Free energy of a spin-3/2 Heisenberg cluster of five sites

Quantum spins a, b, c, d, e of size 3/2 have H = ΣJ S·S′ = a·e + b·e + c·e + d·e + 2 c·d. With ħ and Boltzmann's constant 1, bound F = −T ln Z at T = 3.

Bounds are rounded outwards (lower ones down, upper ones up), and the gaps between them come from the printed numbers.

There are 4⁵ = 1024 states. With X = S(S + 1) = 15/4, the means mₙ of Hⁿ over them are m₁ = 0, m₂ = ΣJ²XX′/3 = (4×(15/4)² + 4×(15/4)²)/3 = 75/2 and, with one triangle, cde, m₃ = (2/3)ΣΠ(JX) − ΣJ³XX′/6 = (2/3)(3375/32) − (675/4)/6 = 675/16. Exact integer traces give the next ones as 106575/32, 258675/32, 25469955/64, 349435905/256.

Adding angular momenta, e·(a + b + c + d) ≥ −21/2 and 2 c·d ≥ −15/2, so H ≥ −18. Parallel spins give the ceiling 27/2.

Z/1024 is the mean over the spectrum of φ(x) = exp(−(1/3)x), whose derivatives alternate in sign. A Gauss, Radau or Lobatto rule replaces the spectrum by a few weighted nodes with the same first K moments. It fixes none, one or both of those two ends as nodes, and the others are the roots of an orthogonal polynomial. By Hermite's remainder it overestimates Z if it has a node at −18, and otherwise underestimates it.
K = 2: Radau gives (25/241) φ(−18) + (216/241) φ(25/12) ≈ 41.85 + 0.45, so F ≥ −32.029.
   Radau gives (243/293) φ(−25/9) + (50/293) φ(27/2) ≈ 2.093 + 0.002, so F ≤ −23.013.
K = 3: Lobatto gives 0.04422 φ(−18) + 0.8335 φ(−1.026) + 0.1223 φ(27/2) ≈ 17.84 + 1.17 + 0.001, so F ≥ −29.630.
   Gauss, from the roots of 8x² − 9x − 300, gives 0.5457 φ((9 − √9681)/16) + 0.4543 φ((9 + √9681)/16) ≈ 3.514 + 0.048, so F ≤ −24.605.
K = 4: Radau, from the roots of 13088x² − 53160x − 410725, gives 0.016729 φ(−18) + 0.63393 φ(−3.928) + 0.34934 φ(7.990) ≈ 6.749 + 2.348 + 0.024, so F ≥ −27.427.
   Radau, from the roots of 5528x² + 22608x − 127225, gives 0.370843 φ(−7.25985) + 0.5616 φ(3.170) + 0.06755 φ(27/2) ≈ 4.1702 + 0.1952 + 0.0008, so F ≤ −25.216.
K = 5: Lobatto, from the roots of x² + 1.317x − 25.86, gives 0.0075836 φ(−18) + 0.4675 φ(−5.786) + 0.4700 φ(4.469) + 0.05488 φ(27/2) ≈ 3.059 + 3.217 + 0.106 + 0.001, so F ≥ −26.356.
   Gauss, from the roots of x³ − 1.4678x² − 87.161x + 12.857, gives 0.23484 φ(−8.7094) + 0.5696 φ(0.1472) + 0.1956 φ(10.03) ≈ 4.2814 + 0.5423 + 0.0069, so F ≤ −25.519.
K = 6: Radau, from the roots of x³ − 4.8004x² − 73.625x + 117.44, gives 0.003430 φ(−18) + 0.32258 φ(−7.3637) + 0.5182 φ(1.495) + 0.1558 φ(10.67) ≈ 1.384 + 3.755 + 0.315 + 0.004, so F ≥ −25.886.
   Radau, from the roots of x³ + 4.9965x² − 60.724x − 135.92, gives 0.15224 φ(−9.7833) + 0.51402 φ(−2.0362) + 0.2950 φ(6.823) + 0.03877 φ(27/2) ≈ 3.9701 + 1.0133 + 0.0303 + 0.0004, so F ≤ −25.631.

Twenty traces took 0.4 s. Gaps are relative to −T ln 1024 − F, which is 4.89 at the last row's midpoint, and K = 11 is skipped.
K | F ≥ | F ≤ | gap
6 | −25.886 | −25.631 | 5.2%
7 | −25.741 | −25.670 | 1.5%
8 | −25.699 | −25.682 | 0.35%
9 | −25.6890 | −25.6852 | 0.078%
10 | −25.68676 | −25.68598 | 0.016%
12 | −25.686172 | −25.686147 | 0.00051%
13 | −25.6861553 | −25.6861518 | 7.2×10⁻⁵%
For the lower bound at K = 6, the bond-by-bond floor −45/2 gives −26.100, and the floor −13.51 from a certified diagonalization gives −25.752.

The susceptibility has χT = tr M²e^(−H/T)/Z, with M = ΣSᶻ. The same rules bound that trace, on the spectrum weighted by M², and it is divided by the opposite bound on Z. The mean of M² over all states is ΣX/3 = 25/4, that of M²H is (2/9)ΣJXX′ = 75/4, and higher powers of H give 300, 140235/64, 4166175/128, 39494205/128. With K = 12:
T | F ≥ | F ≤ | χT ≥ | χT ≤
12 | −84.674 | −84.673 | 4.921 | 4.922
6 | −44.403 | −44.402 | 4.019 | 4.020
3 | −25.687 | −25.686 | 3.018 | 3.019
3/2 | −17.91 | −17.89 | 2.27 | 2.33
3/4 | −15.89 | −15.05 | 0.61 | 8.19